Sharing the kinetic energy among the terms of the potential 2 ln r + r³

In the continuum in three dimensions, H = −∇² + V(r) (ħ = 1, mass ½), with V(r) = 2 ln r + r³. Bound the lowest level E for ℓ = 0, ℓ = 2 and ℓ = 4 by splitting H into two one-term problems. Errors, in brackets, are relative to the kinetic energy.

Bounds are rounded outwards (lower ones down, upper ones up), and the scaled levels ε are rounded down. Errors come from the printed numbers.

Give each term a share x of T = −∇². The lowest level of a sum is at least the sum of the lowest levels, which by scaling are 2[ε − ½ ln(2/x)] for 2 ln r and x^(3/5) ε for r³. Each ε is the level for coefficients of unit size. It depends on λ, where the centrifugal term is (λ² − ¼)/r². Validated node counts bound ε from below. The best shares make ⟨T⟩ equal in the pieces' own ground states. Next, λ²/r² can have its own shares y, so that a piece's kinetic part is proportional to x(−d²/dr² − 1/(4r²)) + yλ²/r², and its own λ is λ√(y/x). The best y make the pieces agree on ⟨1/r²⟩ too. Moments are uncertified, as is a piece's slack, which is its energy in the true state minus its lowest level. Errors are measured from the middle of the true level's interval.

For ℓ = 0, λ = 0.5, and the true level has 3.06988 < E < 3.06989, ⟨T⟩ ≈ 2.54 and ⟨1/r²⟩ ≈ 3.55. With ε = 1.04433 and 3.45056, equal shares give 0.7024 + 2.2765, or E ≥ 2.978 (3.6%), and ⟨T⟩ ≈ 2.00 and 2.73. Shares 0.395 and 0.605 give 0.4666 + 2.5524, or E ≥ 3.019 (2.0%), with ⟨T⟩ ≈ 2.53 and 2.53, and ⟨1/r²⟩ ≈ 4.12 and 3.19. With both kinds of share:
term | x | y | own λ | ε | level | ⟨1/r²⟩ | share of slack
2 ln r | 0.33 | 0.517 | 0.62583 | 1.1418 | 0.4818 | 3.58 | 71%
r³ | 0.67 | 0.483 | 0.42453 | 3.25459 | 2.5594 | 3.57 | 29%
This sums to E ≥ 3.041 (1.1%), so y removes 43% of the error. The radial function exp(−½(r/b)²) has ⟨H⟩ ≈ 1.5/b² + 0.03649 + 2 ln b + 2.25676b³. At b = 0.769 that is 2.53652 − 0.48884 + 1.02628, so E ≤ 3.0740 (0.16%). The radial function exp(−½(r/b)^1.9) has ⟨H⟩ ≈ 1.371388/b² + 0.113492 + 2 ln b + 2.60838b³. At b = 0.734 that is 2.54547 − 0.50500 + 1.03148, so E ≤ 3.0720 (0.083%).

For ℓ = 2, λ = 2.5, and the true level has 9.775784 < E < 9.775785, ⟨T⟩ ≈ 5.91 and ⟨1/r²⟩ ≈ 0.668. With ε = 2.0133 and 9.14901, equal shares give 2.640 + 6.036, or E ≥ 8.67 (19%), and ⟨T⟩ ≈ 2.00 and 7.24. Shares 0.169 and 0.831 give 1.5556 + 8.1872, or E ≥ 9.742 (0.57%), with ⟨T⟩ ≈ 5.92 and 5.91, and ⟨1/r²⟩ ≈ 0.736 and 0.656. With both kinds of share:
term | x | y | own λ | ε | level | ⟨1/r²⟩
2 ln r | 0.095 | 0.2 | 3.6274 | 2.31392 | 1.58081 | 0.668
r³ | 0.905 | 0.8 | 2.3505 | 8.69539 | 8.18989 | 0.669
This sums to E ≥ 9.7707 (0.086%), so y removes 85% of the error. The radial function r² exp(−½(r/b)^2.1) has ⟨H⟩ ≈ 3.919511/b² + 0.996703 + 2 ln b + 6.074211b³. At b = 0.814 that is 5.915386 + 0.585113 + 3.276145, so E ≤ 9.77665 (0.015%).

For ℓ = 4, λ = 4.5, and the true level has 16.60631 < E < 16.60632, ⟨T⟩ ≈ 9.74 and ⟨1/r²⟩ ≈ 0.388. With ε = 2.49711 and 15.5358, equal shares give 3.608 + 10.250, or E ≥ 13.85 (28%), and ⟨T⟩ ≈ 2.00 and 12.3. Shares 0.103 and 0.897 give 2.0280 + 14.5549, or E ≥ 16.582 (0.25%), with ⟨T⟩ ≈ 9.71 and 9.74, and ⟨1/r²⟩ ≈ 0.414 and 0.386. With both kinds of share:
term | x | y | own λ | ε | level | ⟨1/r²⟩
2 ln r | 0.051 | 0.115 | 6.7573 | 2.85697 | 2.04486 | 0.389
r³ | 0.949 | 0.885 | 4.3456 | 15.024 | 14.55946 | 0.388
This sums to E ≥ 16.6043 (0.021%), so y removes 92% of the error. The radial function r⁴ exp(−½(r/b)^2.2) has ⟨H⟩ ≈ 7.070315/b² + 1.3692 + 2 ln b + 9.40817b³. At b = 0.852 that is 9.74001 + 1.04886 + 5.81867, so E ≤ 16.6076 (0.013%).